Pairing of 14 active spin-½ fermions in momentum shells of a periodic cube: quasi-spin bounds

The model keeps five levels at ε = 0, 1, 2, 3, 4 (in model units), with room for Ω = 1, 6, 12, 8, 6 time-reversed pairs. All 14 spin-½ fermions are paired (seniority 0). With p_j pairs in level j, and S₊ = Σ S_j₊ creating a pair in any state,
H = 2 p₂ + 4 p₃ + 6 p₄ + 8 p₅ − G S₊S₋, G = 0.3.
Bound the lowest energy E in this sector.

Bounds are rounded outwards (lower ones down, upper ones up), and the terms that go into them to the safe side. Gaps come from the printed numbers, unless stated otherwise.

The levels are quasi-spins 1/2, 3, 6, 4, 3, with S_j₊S_j₋ = p_j(Ω_j − p_j + 1). The Fermi sea p = (1, 6, 0, 0, 0) gives E ≤ 12 − 0.3·(1·1 + 6·1) = 9.9. The total quasi-spin is ≤ 33/2, so its Casimir gives S₊S₋ ≤ 7·27 = 189 and E ≥ 12 − 0.3·189 = −44.7. The state φ that attains 189 fills each level to 7/33, and has energy (7/33)·156 − 56.7 ≤ −23.6.

Schur complement. The state φ draws 7 of 33 places without replacement, so its energy variance is (7·26/32)·[888/33 − (156/33)²] ≤ 25.95. Orthogonal to φ the quasi-spin is ≤ 31/2, so S₊S₋ ≤ 6·26 and H ≥ 12 − 0.3·156 = −34.8. With φ's energy rounded down, the lower root of (−23.61 − E)(−34.8 − E) = 25.95 gives E ≥ −36.8.

Cauchy–Schwarz. With weights w = 0.07, 0.22, 0.35, 0.2, 0.16 of sum 1, S₊S₋ ≤ Σ S_j₊S_j₋/w_j, so H ≥ Σ f_j(p_j) with convex f_j:
f₁ = −(0.3/0.07) p(2 − p), increments −4.3
f₂ = 2 p − (0.3/0.22) p(7 − p), increments −6.2, −3.5, −0.7, 2.0, 4.7, 7.5
f₃ = 4 p − (0.3/0.35) p(13 − p), increments −6.3, −4.6, −2.9, −1.1, …, 12.6
f₄ = 6 p − (0.3/0.2) p(9 − p), increments −6.0, −3.0, 0, 3.0, 6.0, 9.0, 12.0, 15.0
f₅ = 8 p − (0.3/0.16) p(7 − p), increments −3.3, 0.5, 4.3, 8.0, 11.8, 15.5
The 7 smallest increments end at −3.3 (next: −3.0) and give p = (1, 2, 2, 1, 1), so E ≥ −4.29 − 9.64 − 10.86 − 6 − 3.25 ≥ −34.1.

Two-level pieces. Write H as a sum of four pieces, each with one step of the spectrum and a share of G, so that E is at least the sum of their minima. With q pairs above level k, a piece is tridiagonal in q, for two quasi-spins that Perron–Frobenius makes maximal.
k | piece | quasi-spins | q | lowest ≥
1 | 2 q − 0.042 S₊S₋ | 1/2, 16 | 6 to 7 | 4.92
2 | 2 q − 0.108 S₊S₋ | 7/2, 13 | 0 to 7 | −10.66
3 | 2 q − 0.099 S₊S₋ | 19/2, 7 | 0 to 7 | −14.33
4 | 2 q − 0.051 S₊S₋ | 27/2, 3 | 0 to 6 | −8.35
Piece 1 has diagonal (5.154, 6.356) and off-diagonal −0.042·(√182). Shifted by −4.92, its pivots are 0.234, 0.064 > 0.
Piece 2 has diagonal (−0.756, −2.104, −3.02, −3.504, −3.556, −3.176, −2.364, −1.12) and off-diagonal −0.108·(√182, √600, √1080, √1472, √1650, √1512, √980). Shifted by 10.66, its pivots are 9.90, 8.34, 6.80, 5.30, 3.87, 2.51, 1.26, 0.47 > 0.
Piece 4 has diagonal (−7.497, −5.038, −2.375, 0.492, 3.563, 6.838, 10.317) and off-diagonal −0.051·(√882, √1320, √1380, √1152, √750, √312). Shifted by 8.35, its pivots are 0.853, 0.623, 0.460, 1.04, 9.04, 15.0, 19 > 0.
Summing all four, E ≥ −28.42.

Barta. No off-diagonal element of H is positive, so E is at least the least local energy Hψ/ψ of any ψ > 0. With the amplitude Π x_j^p_j on each placement of the 7 pairs, Hψ/ψ = Σ 2ε_j p_j − G[7 + (Σ p_j/x_j)(Σ (Ω_j − p_j) x_j)]. For x = 1, 0.7957, 0.6261, 0.5184, 0.4421, the five lowest of the 202 fillings p and the highest are
(0, 0, 7, 0, 0): 28 − 0.3·(7 + 11.181·15.7045) ≥ −26.78
(1, 0, 6, 0, 0): 24 − 0.3·(7 + 10.584·15.3306) ≥ −26.78
(1, 6, 0, 0, 0): 12 − 0.3·(7 + 8.541·14.313) ≥ −26.78
(0, 0, 0, 7, 0): 42 − 0.3·(7 + 13.504·16.4584) ≥ −26.78
(0, 0, 0, 1, 6): 54 − 0.3·(7 + 15.501·16.9162) ≥ −26.77
(0, 4, 0, 0, 3): 32 − 0.3·(7 + 11.813·15.5781) ≥ −25.31
So E ≥ −26.78.

The projected BCS state (S₁₊ + 0.78 S₂₊ + 0.63 S₃₊ + 0.51 S₄₊ + 0.43 S₅₊)⁷|0⟩/7! has a squared norm of about 4408, the t⁷ coefficient of (1 + t) (1 + 0.6084 t)⁶ (1 + 0.3969 t)¹² (1 + 0.2601 t)⁸ (1 + 0.1849 t)⁶. It has ⟨p⟩ ≈ 0.433, 1.88, 2.71, 1.27, 0.706 and, from unrounded values, Σ 2ε_j⟨p_j⟩ ≤ 27.8802 and ⟨S₊S₋⟩ ≥ 180.3176, so E ≤ 27.8802 − 0.3·180.3176 ≤ −26.215. Barta's least and greatest local energies Hψ/ψ for a converged ψ > 0 (202 components, 20 ms) give −26.218 ≤ E ≤ −26.217, with ⟨p⟩ ≈ 0.433, 1.89, 2.68, 1.29, 0.711. That upper bound is a gain of 36.117 on the sea, of which this projected state misses 0.0055%.

The column G = 0.3 gives the gap from each lower bound above to −26.217, as a share of that gain. The other two use their own gains, and retuned, unrounded bounds.
method | G = 0.075 | G = 0.3 | G = 1.2 | time
Casimir | 675% | 51% | 10% | <1 ms
Schur | 608% | 29% | 0.33% | <1 ms
Cauchy–Schwarz | 105% | 22% | 13% | 70 ms
two-level pieces | 114% | 6.1% | 0.30% | 60 ms
Barta | 77% | 1.6% | 0.072% | 40 ms